Gap between bands −2 and −1 in the continuum model of graphene twisted by 1°

Write wave vectors in the basis of two unit moiré reciprocal vectors, the second 60° anticlockwise of the first, so that G has integer entries and K = (1/3, 1/3). In one valley and in meV, layer 1 has 300 σ·p with p = k + G + K, and layer 2 has 300 σ·p with p = k + G − K. Tunnelling from 2 to 1 is T = Σ (60 + 100 σ·n) exp(iq·r), over q = (−1/3, −1/3), (2/3, −1/3), (−1/3, 2/3), where n is q's direction turned anticlockwise by 90°. Number the bands in order as …, −1, 1, …, continuing from the bare cones. Bound Δ = min E₋₁(k) − max E₋₂(k).

Bounds, including those on ‖W‖ and |k| below, are rounded outwards (lower ones down, upper ones up). Percentages and bounds on Δ come from the printed numbers.

T is 60 times one sum of three phases on its diagonal, and 100 times two others off it, and the three sums' squared sizes add up to 9. So W, which is all of H but the kinetic term, has ‖W‖ ≤ 3√(60² + 100²) ≤ 350.

H has no lowest level, so a truncated matrix A gives no bound by itself. In the window |E| < 130, and for |k| ≤ 0.578, an omitted wave keeps a margin d = 300(|G ± K| − 0.578) − 350 − 130. If every d is positive, the omitted block of H − E has an inverse between ±1/d, even while W is being switched on. So by the Schur complement, with N states kept, bands −2 and −1 lie between levels N/2 − 1 and N/2 of A − R and the same levels of A + R, where R = Σ W|p⟩⟨p|W/d over the omitted states. A bound counts only if it falls inside the window. Where a coarse search puts the edges:

states | least d | E₋₂ at (1/12, −1/12), in A | certified | E₋₁ at Γ, in A | certified
24 | 300(√(7/3) − 0.578) − 480 ≈ −195 | −51.20 | no bound | −0.74 | no bound
48 | 300(√(13/3) − 0.578) − 480 ≈ −29 | −50.09 | no bound | −0.57 | no bound
108 | 300(√(25/3) − 0.578) − 480 ≈ 213 | −50.068 | [−50.078, −50.057] | −0.664 | [−0.678, −0.651]

In A, E₋₂ is too low with 24 or 48 states, and E₋₁ is too low with 24 states and too high with 48 states. Threefold rotations leave 1/3 of the zone, a polygon with corners Γ = (0, 0), M′ = (1/2, −1/2), M = (0, 1/2), K′ = (2/3, −1/3) and K = (1/3, 1/3).

k | bare cones | E₋₂ | E₋₁
Γ | −173, −173 | [−52.1, −52.0] | [−0.7, −0.6]
M′ | −87, −87 | [−103.8, −103.5] | [−0.5, −0.3]
K | −173, 0 | [−104.9, −104.4] | [−0.3, 0.1]
K′ | −173, 0 | [−104.9, −104.4] | [−0.3, 0.1]

A is affine in k. On a triangle, the top Ritz value of A + R in the centre's states up to band −2 is convex, and so greatest at a corner. Six triangles give E₋₂ ≤ −21.3:

corners | top Ritz value there
Γ, M, (1/6, 1/6) | −21.3, −98.9, −70.1
Γ, (1/3, −1/6), K | −22.2, −54.3, −90.1
Γ, M′, (1/3, −1/6) | −21.3, −98.9, −70.1
(1/6, 1/6), M, K | −71.7, −98.8, −99.0
(1/3, −1/6), M′, K′ | −71.7, −98.8, −99.0
(1/3, −1/6), K′, K | −65.1, −91.4, −77.4

For E₋₁, add to A − R a large multiple of the projector on the centre's states up to band −2. By its rank, the least eigenvalue is still at most the level that bounds E₋₁. That is concave, and so least at a corner. Six triangles give E₋₁ ≥ −27.8:

corners | least eigenvalue there
Γ, M, (1/6, 1/6) | −24.3, −14.6, −3.7
Γ, (1/3, −1/6), K | −23.9, −15.6, −26.7
Γ, M′, (1/3, −1/6) | −24.3, −14.6, −3.7
(1/6, 1/6), M, K | −5.6, −6.7, −5.7
(1/3, −1/6), M′, K′ | −5.6, −6.7, −5.7
(1/3, −1/6), K′, K | −9.1, −14.3, −27.8

Conversely, E₋₂ ≥ −49.32 at (1/16, 0), found by the bisection below, and E₋₁ ≤ −0.651 at Γ, so Δ ≤ 48.669. The slack is the distance to that, as a share of its size. Now bisect the worst cell repeatedly, each half keeping its parent's bound if that is better.

triangles | max E₋₂ ≤ | min E₋₁ ≥ | Δ ≥ | slack | time
6 + 6 | −21.3 | −27.8 | −6.5 | 113% | 0.2 s
24 + 24 | −48.1 | −7.5 | 40.6 | 17% | 0.98 s
100 + 100 | −49.2 | −2.2 | 47.0 | 3.4% | 4.4 s
100 + 400 | −49.23 | −0.84 | 48.39 | 0.57% | 11 s

So 48.39 ≤ Δ ≤ 48.669 meV. Discarding the cells whose bounds rule them out puts the maximum within 0.083 of (1/16, 0), up to symmetry.